A lower bound worked in full for acetyl fluoride (C₂H₃FO) with C1–C2 at 2.1 Å, (4e, 4o)

The model geometry is Cs, with these bond lengths in Å: C1–C2 1.48; C2–F 1.37; C2–O 1.18; C1–H1, C1–H2 1.09; C1–H3 1.09. Angles: F–C2–C1 110°, O–C2–C1 131°, H3–C1–C2 110°, H1–C1–C2 109°. Dihedrals: H1–C1–C2–F 59°, H3–C1–C2–F 180°, O–C2–C1–H3 0°. From there C1–C2 is set to 2.1 Å, the pieces moving rigidly. H is the Coulomb Hamiltonian of 4 electrons in the 4 natural orbitals of a ¹A′ CASSCF/cc-pVDZ solution, with 14 inner orbitals (12 a′, 2 a″) kept full.

Orbitals (Cs labels; main atomic weights):
1 (a″): π(C2–O); O 2p 66%, C2 2p 32%
2 (a′): σ(C1–C2); C1 2p 40%, C2 2p 30%
3 (a′): σ*(C1–C2); C1 2p 45%, C2 2p 20%, C2 2s 19%
4 (a″): π*(C2–O); C2 2p 61%, O 2p 33%

With E_pq = Σ_σ a†_pσ a_qσ, and leaving out the constant energy of the nuclei and inner orbitals, H = Σ h_pq E_pq + ½ Σ (pq|rs)(E_pq E_rs − δ_qr E_ps). The integrals below, rounded to whole millihartrees (mEh), define this finite model, whose lower bounds say nothing about the continuum. Those not related to them by permutation symmetry are zero.
h₁₁ = −1797, h₂₂ = −1668, h₃₃ = −1309, h₄₄ = −1412, h₁₄ = 2, h₂₃ = 236
(11|11) = 603, (22|22) = 527, (33|33) = 550, (44|44) = 599, (11|22) = 320, (11|33) = 320, (11|44) = 573, (22|33) = 522, (22|44) = 377, (33|44) = 378
(12|12) = 10, (13|13) = 9, (14|14) = 178, (23|23) = 168, (24|24) = 26, (34|34) = 24
(11|14) = 110, (11|23) = −100, (12|13) = −9, (12|24) = −14, (12|34) = 13, (13|24) = 13, (13|34) = −13, (14|22) = −70, (14|23) = 33, (14|33) = −70, (14|44) = 49, (22|23) = −38, (23|33) = −16, (23|44) = −129, (24|34) = −24

Enclose its lowest singlet energy E by a trial state and a certificate short enough to check.

Energy bounds are rounded outwards (lower ones down, upper ones up), and floors on eigenvalues and the certificate's constant are rounded down. Gaps come from the printed energies.

The determinant Φ with occupations |2200⟩ has E₀ = 2h₁₁ + 2h₂₂ + (11|11) + (22|22) + 4(11|22) − 2(12|12) = −4540. These orthogonal functions have its spin:
E₃₂²Φ/2, with coupling to Φ (23|23) = 168, lies −2h₂₂ + 2h₃₃ − (22|22) + (33|33) − 4(11|22) + 4(11|33) + 2(12|12) − 2(13|13) = 743 above it
E₄₁²Φ/2, with coupling to Φ (14|14) = 178, lies −2h₁₁ + 2h₄₄ − (11|11) + (44|44) − 4(11|22) + 4(22|44) + 2(12|12) − 2(24|24) = 962 above it
E₃₁²E₄₂²Φ/4, with coupling to Φ 0
On Φ and these, H − E₀ has the lower triangle [0; 168, 743; 178, 0, 962; 0, 178, 168, 1711]. The coefficients 1, −0.22, −0.18, 0.04 give E ≤ −4540 − 73.6844/1.0824 ≤ −4608.07. Full CI, which is numerically exact, gives E ≤ −4610.951, so the correlation energy E₀ − E is 70.951 mEh.

On 4 electrons, H is a sum over pairs of K = (h + h′)/3 + v, where h and h′ act on the pair's two electrons and v is their repulsion. A singlet has on average 3 singlet and 3 triplet pairs. Each costs at least K's lowest eigenvalue for its spin (the D condition). The normalized pair 11 has 2×(−1797)/3 + 603 = −595.0, and 12 has (−1797 − 1668)/3 + 320 ± 10. Here are K's blocks, as rounded lower triangles, each with a floor on its eigenvalues that was proved by exact elimination.
Singlet 11, 14, 22, 23, 33, 44: [−595.0; 156.5, −318.7; 10.0, −19.8, −585.0; −12.7, 26.0, 57.5, −302.3; 9.0, −18.4, 168.0, 88.6, −322.7; 178.0, 70.2, 26.0, −33.9, 24.0, −342.3] ≥ −719.0
Singlet 12, 13, 24, 34: [−825.0; −30.3, −706.3; −83.3, 46.0, −623.7; 46.0, −82.3, −74.3, −505.0] ≥ −856.8
Triplet 12, 13, 24, 34: [−845.0; −12.3, −724.3; 55.3, −20.0, −675.7; −20.0, 56.3, −26.3, −553.0] ≥ −862.1
Triplet 14: at least −674.7
Triplet 23: at least −638.4
So E ≥ −3×856.8 − 3×862.1 = −5156.7, a gap of 769% of the correlation energy.

Holes give the Q condition. The full shell has the Fock elements F₁₁ = −1797 + 603 + 2×320 − 10 + 2×320 − 9 + 2×573 − 178 = 1035, F₂₂ = −1668 + 527 + 2×320 − 10 + 2×522 − 168 + 2×377 − 26 = 1093, F₃₃ = −1309 + 550 + 2×320 − 9 + 2×522 − 168 + 2×378 − 24 = 1480, F₄₄ = −1412 + 599 + 2×573 − 178 + 2×377 − 26 + 2×378 − 24 = 1615, F₁₄ = −92 and F₂₃ = −243, and the energy tr(h + F) = −963. Its 4 holes have −F for h and the same repulsion, and form 3 singlet and 3 triplet pairs.
Singlet 11, 14, 22, 23, 33, 44: [−87.0; 198.9, −132.3; 10.0, −19.8, −201.7; −12.7, 26.0, 60.8, −167.7; 9.0, −18.4, 168.0, 91.9, −436.7; 178.0, 112.7, 26.0, −33.9, 24.0, −477.7] ≥ −562.7
Singlet 12, 13, 24, 34: [−379.3; −28.0, −509.3; −53.3, 46.0, −499.7; 46.0, −52.3, −72.0, −629.7] ≥ −669.2
Triplet 12, 13, 24, 34: [−399.3; −10.0, −527.3; 25.3, −20.0, −551.7; −20.0, 26.3, −24.0, −677.7] ≥ −686.1
Triplet 14: at least −488.4
Triplet 23: at least −503.7
So E ≥ −963 − 3×669.2 − 3×686.1 = −5028.9, a gap of 589%.

Subtracting squares first does better. Let γ_pq = ⟨E_pq⟩ and Γ_pq,rs = Σ_στ ⟨a†_pσ a†_qτ a_sτ a_rσ⟩ = Γ_qp,sr = Γ_rs,pq in a real state, so that ⟨H⟩ = Σ h_pq γ_pq + ½ Σ (pr|qs) Γ_pq,rs. ‖B‖² is ⟨B†B⟩ summed over any spin components, P†_pq = a†_p↑a†_q↓ + a†_q↑a†_p↓ (one term if p = q), and σ_pq = a†_p σ a_q with Pauli's matrices.
s₁ = ‖P†₁₁ + 0.57P†₁₄ + 0.15P†₄₄‖² = 1.6723 − 1.3249γ₁₁ − 0.3474γ₄₄ − 1.311γ₁₄ + 0.5Γ₁₁,₁₁ + 0.3249Γ₁₄,₁₄ + 0.3249Γ₁₄,₄₁ + 0.01125Γ₄₄,₄₄ + 1.14Γ₁₁,₁₄ + 0.15Γ₁₁,₄₄ + 0.171Γ₁₄,₄₄
s₂ = ‖P†₂₂ + 0.24P†₂₃ + 0.2P†₃₃‖² = 1.1552 − 1.0576γ₂₂ − 0.0976γ₃₃ − 0.576γ₂₃ + 0.5Γ₂₂,₂₂ + 0.0576Γ₂₃,₂₃ + 0.0576Γ₂₃,₃₂ + 0.02Γ₃₃,₃₃ + 0.48Γ₂₂,₂₃ + 0.2Γ₂₂,₃₃ + 0.096Γ₂₃,₃₃
s₃ = ‖E₂₃ + 0.32E₁₄ + 0.23E₃₂ + 0.12E₄₁‖² = 0.0144γ₁₁ + 0.0529γ₂₂ + γ₃₃ + 0.1024γ₄₄ + 0.1168Γ₁₄,₄₁ + 1.0529Γ₂₃,₃₂ + 0.0768Γ₁₁,₄₄ + 0.3872Γ₁₂,₄₃ + 0.6952Γ₁₃,₄₂ + 0.46Γ₂₂,₃₃
s₄ = ‖σ₁₄ + 0.22σ₂₃ − 0.18σ₄₁ − 0.09σ₃₂‖² = 0.0972γ₁₁ + 0.0243γ₂₂ + 0.1452γ₃₃ + 3γ₄₄ − 2.0648Γ₁₄,₁₄ − 1.0324Γ₁₄,₄₁ − 0.113Γ₂₃,₂₃ − 0.0565Γ₂₃,₃₂ + 1.08Γ₁₁,₄₄ + 0.5184Γ₁₂,₃₄ + 0.2592Γ₁₂,₄₃ − 0.9448Γ₁₃,₂₄ − 0.4724Γ₁₃,₄₂ + 0.1188Γ₂₂,₃₃
s₅ = ‖E₃₄ + 0.94E₂₁ − 0.72E₂₄‖² = 0.8836γ₁₁ + 1.5184γ₄₄ − 1.3536γ₁₄ + 0.8836Γ₁₂,₂₁ + 0.5184Γ₂₄,₄₂ + Γ₃₄,₄₃ − 1.3536Γ₁₂,₂₄ + 1.88Γ₁₃,₂₄ − 1.44Γ₂₄,₄₃
s₆ = ‖E₁₃ − 0.37E₁₂‖² = 0.1369γ₂₂ + γ₃₃ − 0.74γ₂₃ + 0.1369Γ₁₂,₂₁ + Γ₁₃,₃₁ − 0.74Γ₁₂,₃₁
s₇ = ‖E₂₄ + 0.52E₃₄ + 0.21E₂₁‖² = 0.0441γ₁₁ + 1.2704γ₄₄ + 0.42γ₁₄ + 0.0441Γ₁₂,₂₁ + Γ₂₄,₄₂ + 0.2704Γ₃₄,₄₃ + 0.42Γ₁₂,₂₄ + 0.2184Γ₁₃,₂₄ + 1.04Γ₂₄,₄₃
s₈ = ‖E₁₄ − 0.34E₂₃ + 0.15E₄₁ − 0.01E₃₂‖² = 0.0225γ₁₁ + 0.0001γ₂₂ + 0.1156γ₃₃ + γ₄₄ + 1.0225Γ₁₄,₄₁ + 0.1157Γ₂₃,₃₂ + 0.3Γ₁₁,₄₄ − 0.122Γ₁₂,₄₃ − 0.683Γ₁₃,₄₂ + 0.0068Γ₂₂,₃₃
s₉ = ‖σ₂₃ − 0.24σ₁₄ − 0.2σ₃₂‖² = 0.12γ₂₂ + 3γ₃₃ + 0.1728γ₄₄ − 0.1152Γ₁₄,₁₄ − 0.0576Γ₁₄,₄₁ − 2.08Γ₂₃,₂₃ − 1.04Γ₂₃,₃₂ − 0.192Γ₁₂,₃₄ − 0.096Γ₁₂,₄₃ + 0.96Γ₁₃,₂₄ + 0.48Γ₁₃,₄₂ + 1.2Γ₂₂,₃₃

In ⟨H⟩ − 288.2s₁ − 187.3s₂ − 137s₃ − 44s₄ − 22s₅ − 22.1s₆ − 12s₇ − 25s₈ − 2s₉, these coefficients change:
constant: −1.6723×288.2 − 1.1552×187.3 ≥ −698.33
γ₁₁: −1797 + 1.3249×288.2 − 0.0144×137 − 0.0972×44 − 0.8836×22 − 0.0441×12 − 0.0225×25 ≈ −1441.94
γ₂₂: −1668 + 1.0576×187.3 − 0.0529×137 − 0.0243×44 − 0.1369×22.1 − 0.0001×25 − 0.12×2 ≈ −1481.5
γ₃₃: −1309 + 0.0976×187.3 − 137 − 0.1452×44 − 22.1 − 0.1156×25 − 3×2 ≈ −1465.1
γ₄₄: −1412 + 0.3474×288.2 − 0.1024×137 − 3×44 − 1.5184×22 − 1.2704×12 − 25 − 0.1728×2 ≈ −1531.9
γ₁₄: 4 + 1.311×288.2 + 1.3536×22 − 0.42×12 ≈ 406.57
γ₂₃: 472 + 0.576×187.3 + 0.74×22.1 ≈ 596.24
Γ₁₁,₁₁: 301.5 − 0.5×288.2 = 157.4
Γ₁₂,₂₁: 10 − 0.8836×22 − 0.1369×22.1 − 0.0441×12 ≈ −12.99
Γ₁₃,₃₁: 9 − 22.1 = −13.1
Γ₁₄,₁₄: 573 − 0.3249×288.2 + 2.0648×44 + 0.1152×2 ≈ 570.45
Γ₁₄,₄₁: 178 − 0.3249×288.2 − 0.1168×137 + 1.0324×44 − 1.0225×25 + 0.0576×2 ≈ 88.34
Γ₂₂,₂₂: 263.5 − 0.5×187.3 = 169.85
Γ₂₃,₂₃: 522 − 0.0576×187.3 + 0.113×44 + 2.08×2 ≈ 520.34
Γ₂₃,₃₂: 168 − 0.0576×187.3 − 1.0529×137 + 0.0565×44 − 0.1157×25 + 1.04×2 ≈ 14.64
Γ₂₄,₄₂: 26 − 0.5184×22 − 12 ≈ 2.6
Γ₃₃,₃₃: 275 − 0.02×187.3 ≈ 271.25
Γ₃₄,₄₃: 24 − 22 − 0.2704×12 ≈ −1.24
Γ₄₄,₄₄: 299.5 − 0.01125×288.2 ≈ 296.26
Γ₁₁,₁₄: 220 − 1.14×288.2 ≈ −108.55
Γ₁₁,₄₄: 178 − 0.15×288.2 − 0.0768×137 − 1.08×44 − 0.3×25 ≈ 69.23
Γ₁₂,₂₄: −28 + 1.3536×22 − 0.42×12 ≈ −3.26
Γ₁₂,₃₁: −18 + 0.74×22.1 ≈ −1.65
Γ₁₂,₃₄: 26 − 0.5184×44 + 0.192×2 ≈ 3.57
Γ₁₂,₄₃: 66 − 0.3872×137 − 0.2592×44 + 0.122×25 + 0.096×2 ≈ 4.79
Γ₁₃,₂₄: 26 + 0.9448×44 − 1.88×22 − 0.2184×12 − 0.96×2 ≈ 21.67
Γ₁₃,₄₂: 66 − 0.6952×137 + 0.4724×44 + 0.683×25 − 0.48×2 ≈ 7.66
Γ₁₄,₄₄: 98 − 0.171×288.2 ≈ 48.72
Γ₂₂,₂₃: −76 − 0.48×187.3 ≈ −165.9
Γ₂₂,₃₃: 168 − 0.2×187.3 − 0.46×137 − 0.1188×44 − 0.0068×25 − 1.2×2 ≈ 59.72
Γ₂₃,₃₃: −32 − 0.096×187.3 ≈ −49.98
Γ₂₄,₄₃: −48 + 1.44×22 − 1.04×12 = −28.8
Sharing each, unrounded, among its equal moments gives new integrals, and a new K.
Singlet 11, 14, 22, 23, 33, 44: [−646.50; 19.07, −332.50; 10.00, −19.80, −647.96; −12.73, 26.00, 23.22, −447.22; 9.00, −18.38, 59.72, 105.19, −434.22; 69.23, 130.28, 26.00, −33.94, 24.00, −428.75] ≥ −667.93
Singlet 12, 13, 24, 34: [−667.47; −1.45, −662.11; −3.87, 14.66, −624.87; 4.18, −15.24, −44.03, −622.25] ≥ −667.91
Triplet 12, 13, 24, 34: [−641.49; 0.20, −635.91; 0.61, 7.01, −630.06; −0.61, −10.76, −15.23, −619.76] ≥ −641.56
Triplet 14: at least −509.18
Triplet 23: at least −476.50
So E ≥ −698.33 − 3×667.93 − 3×641.56 = −4626.80, a gap of 22%, and with the short trial state −4626.80 ≤ E ≤ −4608.07.

What each square buys, with the weights optimized afresh each time:
square | E ≥ with those up to it | E ≥ with all but it
s₁ | −4771.3 | −4935
s₂ | −4684.4 | −4738.5
s₃ | −4659.8 | −4666.9
s₄ | −4647.2 | −4643.8
s₅ | −4639.3 | −4640.5
s₆ | −4630.7 | −4638.8
s₇ | −4628.3 | −4628.7
s₈ | −4626.9 | −4628.2
s₉ | −4626.6 | −4626.9

A semidefinite program over all squares of aa, a†a† and a†a (DQG) certifies −4613.94 (a gap of 4.2%, in 0.03 s). Adding T1 and T2′, the sums of two squares of cubic operators whose three-electron terms cancel, gives −4610.969 (a gap of 0.025%, in 0.08 s).